Two-electron density-matrix bounds for ClNC, (14e, 11o)

The model geometry is linear, with these bond lengths in Å: C–N 1.18; N–Cl 1.62. H is the Coulomb Hamiltonian of 14 electrons in the 11 natural orbitals of a ¹A₁ CASSCF/cc-pVTZ solution, with 8 inner orbitals (6 a₁, 1 b₁, 1 b₂) kept full. This finite model is defined by its integrals in double precision, and its lower bounds say nothing about the continuum.

Orbitals (C2v labels; main atomic weights):
1 (b₁), 2 (b₂): Cl 3pπ
3 (a₁): σ(C–N); C 2s 71%, N 2s 17%
4 (a₁): σ(C–N); C 2p 56%, N 2s 26%
5 (a₁): σ(N–Cl); Cl 3p 43%, N 2p 38%
6 (b₁), 7 (b₂): π(C–N); N 2p 66%, C 2p 32%
8 (b₁), 9 (b₂): π*(C–N); C 2p 64%, N 2p 30%
10 (a₁): σ*(N–Cl); Cl 3p 46%, N 2s 26%
11 (a₁): σ*(C–N); C 2p 32%, N 2p 27%, C 2s 20%

The determinant Φ with occupations |22222220000⟩ lies at −551.7615 hartree. E is H's lowest singlet eigenvalue, in millihartree (mEh) from there, and −E will be called the correlation energy. How closely does each positivity condition bound E, and what does it forbid?

Energy bounds are rounded outwards (lower ones down, upper ones up). The gaps and percentages that follow come from the printed numbers, and are rounded down where marked ≥.

⟨H⟩ is linear in the one- and two-electron density matrices (the moments), so its minimum under conditions that every state obeys is a lower bound, here certified in interval arithmetic. The minimizing moments are called the optimum. With annihilators a, occupations n = a†a and their total N, ⟨B†B⟩ ≥ 0 for any linear combination B of monomials aa (D), a†a† (Q) or a†a (G). For aaa (T1) or a†aa (T2), the three-electron terms cancel in ⟨B†B + BB†⟩ ≥ 0. The moments are spin-invariant, and obey the sum rules ⟨X(N − 14)⟩ = ⟨XS_z⟩ = 0 for X = 1 or a†a. So the 14 electrons form 28 singlet and 63 triplet pairs, and the 8 holes 10 and 18. The 1,111 distinct moments fill blocks of these sizes.
operators | A₁ | A₂ | B₁ | B₂
D, Q, spin 0 | 27 | 9 | 15 | 15
D, Q, spin 1 | 16 | 9 | 15 | 15
G, spin 0 | 43 | 18 | 30 | 30
G, spin 1 | 43 | 18 | 30 | 30
T1, spin 1/2 | 130 | 90 | 110 | 110
T1, spin 3/2 | 40 | 45 | 40 | 40
T2, spin 1/2 | 395 | 270 | 333 | 333
T2, spin 3/2 | 170 | 135 | 150 | 150

H couples Φ by V = 237 mEh to a function with occupations |22222111100⟩ that lies Δ = 1300 above it, so those two alone reach about Δ/2 − √(V² + Δ²/4) = −42. Full CI (8,412 ¹A₁ functions) gives a state Ψ with the leading weights |22222220000⟩ 0.920, |22222111100⟩ 0.015, |22222022000⟩ 0.011, |22222200200⟩ 0.011, |22220220020⟩ 0.0072, |22212121001⟩ 0.0027 and occupations 1.998, 1.998, 1.991, 1.980, 1.970, 1.948, 1.948, 0.058, 0.058, 0.035, 0.017. Ψ proves E ≤ −155.929 and is numerically exact, so a lower bound's gap to that is its own slack. Among cheaper upper bounds, CISD (132 functions) gives −143.2, CISDT (740 functions) gives −145.3 and CISDTQ (2,580 functions) gives −155.37.

In the ladder, Pauli caps each spin orbital at one electron. An eigenvalue is the least value of a condition's mean square over B with coefficients of norm 1, and the last column has those below −10⁻⁵ of the next two conditions, at each optimum.
conditions | E ≥ | gap | gap over −E | seconds | eigenvalues
D | −16526 | 16370.071 | 10498% | 0.6 | Q −5.9, G −41
D+Pauli | −11261 | 11105.071 | 7122% | 0.7 | Q −1.0, G −11
DQ | −1375 | 1219.071 | 782% | 0.9 | G −2.3, T1 −0.42
DG | −206.6 | 50.671 | 32% | 1.1 | Q −0.070, T1 −0.064
DQG | −177.9 | 21.971 | 14% | 1 | T1 −0.0090, T2 −0.014
DQG+T1 | −167.84 | 11.911 | 7.6% | 2.7 | T2 −0.0044
DQG+T2 | −156.958 | 1.029 | 0.66% | 24 | –
DQG+T1+T2 | −156.958 | 1.029 | 0.66% | 22 | –

D alone lets orbital 5 [σ(N–Cl)] hold 5.26 electrons, and Pauli closes 32% of the D gap.

The D+Pauli optimum violates Q, for example on orbital 1 [Cl 3pπ]. For B = a†₁↑a†₁↓, B†B = (1−n₁↑)(1−n₁↓) = 1 − n₁↑ − n₁↓ + n₁↑n₁↓ has the rounded mean 0.000 in Ψ, but −0.999 in that optimum. In all, Q closes 89% of the D+Pauli gap. Imposing this inequality alone gives E ≥ −11133, or 1.3% of the gain from Q.

The DQ optimum violates G, for example on orbitals 6 [π(C–N)] and 8 [π*(C–N)]. Take B₁ = a†₈↓a₆↓ and B₂ = a†₆↑a₈↑.
rounded mean of | Ψ | DQ
B₁†B₁ = n₆↓(1−n₈↓) = n₆↓ − n₆↓n₈↓ | 0.969 | 0.335
B₂†B₂ = (1−n₆↑)n₈↑ = n₈↑ − n₆↑n₈↑ | 0.024 | −0.060
B₁†B₂ = a†₆↓a₈↓a†₆↑a₈↑ = a†₆↑a†₆↓a₈↓a₈↑ | −0.108 | −0.502
The last column's −0.060 for B₂ is already impossible, and the cross term makes it worse. For B = B₁ + B₂, ⟨B†B⟩ = 0.335 − 0.060 − 2×0.502 = −0.729, against 0.777 in Ψ. In all, G closes 98% of the DQ gap. Imposing this 2×2 block alone gives E ≥ −1370, or 0.4% of the gain from G. All of G on these 2 orbitals gives E ≥ −1368, or 0.6% of that gain.

The DG optimum violates Q, for example on orbitals 5 [σ(N–Cl)] and 10 [σ*(N–Cl)]. For B = a†₅↑a†₁₀↑, B†B = (1−n₅↑)(1−n₁₀↑) = 1 − n₅↑ − n₁₀↑ + n₅↑n₁₀↑ has the mean 0.003 in Ψ, but −0.007 in that optimum. In all, Q closes 57% of the DG gap. Imposing this inequality alone gives E ≥ −204.6, or 7.0% of the gain from Q. All of Q on these 2 orbitals gives E ≥ −204.5, or 7.3% of that gain.

The DQG optimum violates T1, for example on orbitals 4 [σ(C–N)], 5 [σ(N–Cl)] and 10 [σ*(N–Cl)]. Take B₁ = a₅↓a₅↑a₄↑, B₂ = a₁₀↓a₁₀↑a₄↑ and B₃ = a₁₀↓a₁₀↑a₅↑ (braces are anticommutators).
rounded mean of | Ψ | DQG
{B₁†, B₁} = n₄↑n₅↑n₅↓ + (1−n₄↑)(1−n₅↑)(1−n₅↓) = 1 − n₄↑ − n₅↑ − n₅↓ + n₄↑n₅↑ + n₄↑n₅↓ + n₅↑n₅↓ | 0.9708 | 0.9735
{B₂†, B₂} = n₄↑n₁₀↑n₁₀↓ + (1−n₄↑)(1−n₁₀↑)(1−n₁₀↓) | 0.0153 | 0.0124
{B₃†, B₃} = n₅↑n₁₀↑n₁₀↓ + (1−n₅↑)(1−n₁₀↑)(1−n₁₀↓) | 0.0038 | 0.0006
{B₁†, B₂} = [n₄↑ + (1−n₄↑)]a†₅↑a†₅↓a₁₀↓a₁₀↑ = a†₅↑a†₅↓a₁₀↓a₁₀↑ | −0.0866 | −0.0959
{B₁†, B₃} = −[n₅↑ + (1−n₅↑)]a†₄↑a†₅↓a₁₀↓a₁₀↑ = −a†₄↑a†₅↓a₁₀↓a₁₀↑ | −0.0062 | −0.0217
{B₂†, B₃} = [n₁₀↑n₁₀↓ − (1−n₁₀↑)(1−n₁₀↓)]a†₄↑a₅↑ = −(1 − n₁₀↑ − n₁₀↓)a†₄↑a₅↑ | −0.0006 | −0.0009
For B = B₁ + 6B₂ + 9B₃, the last column gives ⟨B†B + BB†⟩ = 0.9735 + 36×0.0124 + 81×0.0006 − 12×0.0959 − 18×0.0217 − 108×0.0009 = −0.1701, against 0.6138 in Ψ. In all, T1 closes 46% of the DQG gap. Imposing this 3×3 block alone gains next to nothing. All of T1 on these 3 orbitals gains next to nothing.

The DQG optimum violates T2, for example on orbitals 3 [σ(C–N)], 6 [π(C–N)] and 9 [π*(C–N)]. Take B₁ = a†₆↑a₉↑a₃↑ and B₂ = a†₆↓a₉↓a₃↑.
rounded mean of | Ψ | DQG
{B₁†, B₁} = n₃↑(1−n₆↑)n₉↑ + (1−n₃↑)n₆↑(1−n₉↑) = n₆↑ − n₃↑n₆↑ + n₃↑n₉↑ − n₆↑n₉↑ | 0.0067 | 0.0027
{B₂†, B₂} = n₃↑(1−n₆↓)n₉↓ + (1−n₃↑)n₆↓(1−n₉↓) | 0.0063 | 0.0024
{B₁†, B₂} = −[n₃↑ + (1−n₃↑)]a†₆↓a†₉↑a₉↓a₆↑ = −a†₆↓a†₉↑a₉↓a₆↑ | −0.0023 | −0.0045
In the last column the cross term's size exceeds the Cauchy–Schwarz limit √(0.0027×0.0024) = 0.0025. For B = B₁ + B₂, ⟨B†B + BB†⟩ = 0.0027 + 0.0024 − 2×0.0045 = −0.0039, against 0.0084 in Ψ. In all, T2 closes 95% of the DQG gap. Imposing this 2×2 block alone gains next to nothing. All of T2 on these 3 orbitals gains next to nothing.

The DQG+T1 optimum violates T2, for example on orbitals 6 [π(C–N)], 8, 9 [π*(C–N)], 10 [σ*(N–Cl)] and 11 [σ*(C–N)]. Take B₁ = a†₉↓a₉↑a₈↑, B₂ = a†₆↓a₈↑a₆↑, B₃ = a†₁₁↓a₁₁↑a₈↑ and B₄ = a†₁₀↓a₁₀↑a₈↑.
rounded mean of | Ψ | DQG+T1
{B₁†, B₁} = n₈↑n₉↑(1−n₉↓) + (1−n₈↑)(1−n₉↑)n₉↓ = n₉↓ + n₈↑n₉↑ − n₈↑n₉↓ − n₉↑n₉↓ | 0.00979 | 0.00929
{B₂†, B₂} = n₆↑(1−n₆↓)n₈↑ + (1−n₆↑)n₆↓(1−n₈↑) | 0.00324 | 0.00473
{B₃†, B₃} = n₈↑n₁₁↑(1−n₁₁↓) + (1−n₈↑)(1−n₁₁↑)n₁₁↓ | 0.00524 | 0.00464
{B₄†, B₄} = n₈↑n₁₀↑(1−n₁₀↓) + (1−n₈↑)(1−n₁₀↑)n₁₀↓ | 0.00555 | 0.00434
{B₁†, B₂} = −[n₈↑ + (1−n₈↑)]a†₆↓a†₉↑a₉↓a₆↑ = −a†₆↓a†₉↑a₉↓a₆↑ | −0.00232 | −0.00368
{B₁†, B₃} = [n₈↑ + (1−n₈↑)]a†₉↑a†₁₁↓a₁₁↑a₉↓ = a†₉↑a†₁₁↓a₁₁↑a₉↓ | −0.00108 | −0.00149
{B₁†, B₄} = [n₈↑ + (1−n₈↑)]a†₉↑a†₁₀↓a₁₀↑a₉↓ = a†₉↑a†₁₀↓a₁₀↑a₉↓ | −0.00201 | −0.00331
{B₂†, B₃} = −[n₈↑ + (1−n₈↑)]a†₆↑a†₁₁↓a₁₁↑a₆↓ = −a†₆↑a†₁₁↓a₁₁↑a₆↓ | −0.00053 | −0.00064
{B₂†, B₄} = −[n₈↑ + (1−n₈↑)]a†₆↑a†₁₀↓a₁₀↑a₆↓ = −a†₆↑a†₁₀↓a₁₀↑a₆↓ | −0.00064 | −0.00153
{B₃†, B₄} = [n₈↑ + (1−n₈↑)]a†₁₀↓a†₁₁↑a₁₁↓a₁₀↑ = a†₁₀↓a†₁₁↑a₁₁↓a₁₀↑ | −0.00080 | −0.00074
For B = 3B₁ + 4B₂ + 2B₃ + 4B₄, the last column gives ⟨B†B + BB†⟩ = 9×0.00929 + 16×0.00473 + 4×0.00464 + 16×0.00434 − 24×0.00368 − 12×0.00149 − 24×0.00331 − 16×0.00064 − 32×0.00153 − 16×0.00074 = −0.00939, against 0.09107 in Ψ. In all, T2 closes 91% of the DQG+T1 gap. Imposing this 4×4 block alone gains next to nothing. All of T2 on these 5 orbitals gains next to nothing.

The optima's moments, here and above, are uncertified. In this selection, n with no arrow counts both spins, and S is an orbital's spin.
rounded mean of | Ψ | DQG+T1+T2 | DQG+T1 | DQG | DQ
n₁, n₂ | 1.998 | 1.998 | 1.996 | 1.997 | 1.969
n₃ | 1.991 | 1.991 | 1.988 | 1.985 | 1.400
n₄ | 1.980 | 1.979 | 1.976 | 1.971 | 1.382
n₅ | 1.970 | 1.970 | 1.969 | 1.965 | 1.816
n₆, n₇ | 1.948 | 1.946 | 1.940 | 1.937 | 1.396
n₈, n₉ | 0.058 | 0.060 | 0.065 | 0.071 | 0.606
n₁₀ | 0.035 | 0.036 | 0.045 | 0.047 | 0.949
n₁₁ | 0.017 | 0.017 | 0.019 | 0.021 | 0.510
a†₈↑a†₈↓a₆↓a₆↑ | −0.108 | −0.109 | −0.112 | −0.111 | −0.502
a†₁₀↑a†₁₀↓a₅↓a₅↑ | −0.087 | −0.087 | −0.090 | −0.096 | −0.037
a†₈↑a†₈↓a₃↓a₃↑ | −0.032 | −0.032 | −0.041 | −0.044 | 0.135
S₆·S₈ | −0.014 | −0.014 | −0.015 | −0.014 | 0.248
S₈·S₉ | −0.005 | −0.006 | −0.007 | −0.009 | 0.020

So −156.958 ≤ E ≤ −155.929. CISD provably holds at least 143.2/177.9 ≥ 80.4% of the correlation energy by DQG, and 143.2/156.958 ≥ 91.2% by DQG+T1+T2.